Is there a bond in the 3pσ state of BLi⁷⁺?

An electron in ℝ³ has H = −½Δ − 5/r_A − 3/r_B in atomic units, with A and B fixed R apart. In ξ = (r_A+r_B)/R and η = (r_B−r_A)/R, the level that becomes 3p in the united atom, 3pσ, has axial angular momentum m = 0, one node in ξ and one node in η. With its energy E(R), does W = E + 15/R have a well, or dip under its limit at infinite R?

Bounds are rounded outwards (lower ones down, upper ones up), with distances after "good to" rounded up. The percentage and the limit on t come from the printed numbers, and are rounded down.

2sσ and 3pσ never cross, so at large R they end at −25/8 (n = 2 on A) and −25/18 (n = 3 on A), 3pσ with parabolic numbers n₁ = 1, n₂ = 1. There W ≈ −25/18 + 12/R + 108/(25R³) (uncertified), which repels at long range through the charges 3 and 4 of the fragments.

With E = −2p²/R², 2r_Ar_B(H−E) is the sum of X = −∂(ξ²−1)∂ + p²(ξ²−1) − 8Rξ on ξ > 1 and Y = −∂(1−η²)∂ + p²(1−η²) − 2Rη on |η| < 1. X's second eigenvalue α and Y's second β grow with p and cancel at the level, so 3pσ lies above a trial energy exactly when α + β > 0 there. On Laguerre and Legendre series, X and Y are diagonal plus a sum of squares. Dropping the squares beyond a cut gives exact floors under α and β, and zeroing the coefficients beyond it gives ceilings. At R = 41.4, cuts at N Laguerre and L Legendre terms give:
N | L | W ≥ | W ≤ | above −25/18?
3 | 13 | −1.497 | −0.899 | undecided
3 | 15 | −1.322 | −1.001 | yes
3 | 17 | −1.216 | −1.062 | yes
3 | 19 | −1.134 | −1.088 | yes
3 | 21 | −1.106 | −1.096 | yes
3 | 24 | −1.100 | −1.098 | yes

By the virial theorem the product RE falls as R grows, with slope −⟨−½Δ⟩. So a floor under E at R keeps W ≥ −25/18 inwards as far as (RE + 15)/(−25/18). From R = 50:
E(50) ≥ −1.45, so RW ≥ 50×(−1.45) + 15 = −57.5, good to 41.4.
E(41.4) ≥ −1.47, so RW ≥ 41.4×(−1.47) + 15 = −45.858, good to 33.1.
E(33.1) ≥ −1.48, so RW ≥ 33.1×(−1.48) + 15 = −33.988, good to 24.5.
E(24.5) ≥ −1.52, so RW ≥ 24.5×(−1.52) + 15 = −22.24, good to 16.1.
E(16.1) ≥ −1.58, so RW ≥ 16.1×(−1.58) + 15 = −10.438, good to 7.6.
E(7.6) ≥ −1.78, so RW ≥ 7.6×(−1.78) + 15 = 1.472, which isn't negative.
These 6 steps (40 ms) prove W ≥ −25/18 for all R ≤ 50. They exclude neither a well above −25/18 nor one beyond 50. The 12/R alone would allow steps of 12/(25/18) ≈ 8.64; the first is 8.6, and the shortest but the last 8.3.

At R = 41.4, E ≤ −1.4612 lies at least 0.0723 under −25/18, which is at least 19.9% of the repulsion 15/41.4. Multiplying both charges by t and dividing R by t multiplies E by t² and the repulsion by t³, so 3pσ would dip under its limit for t < 0.199.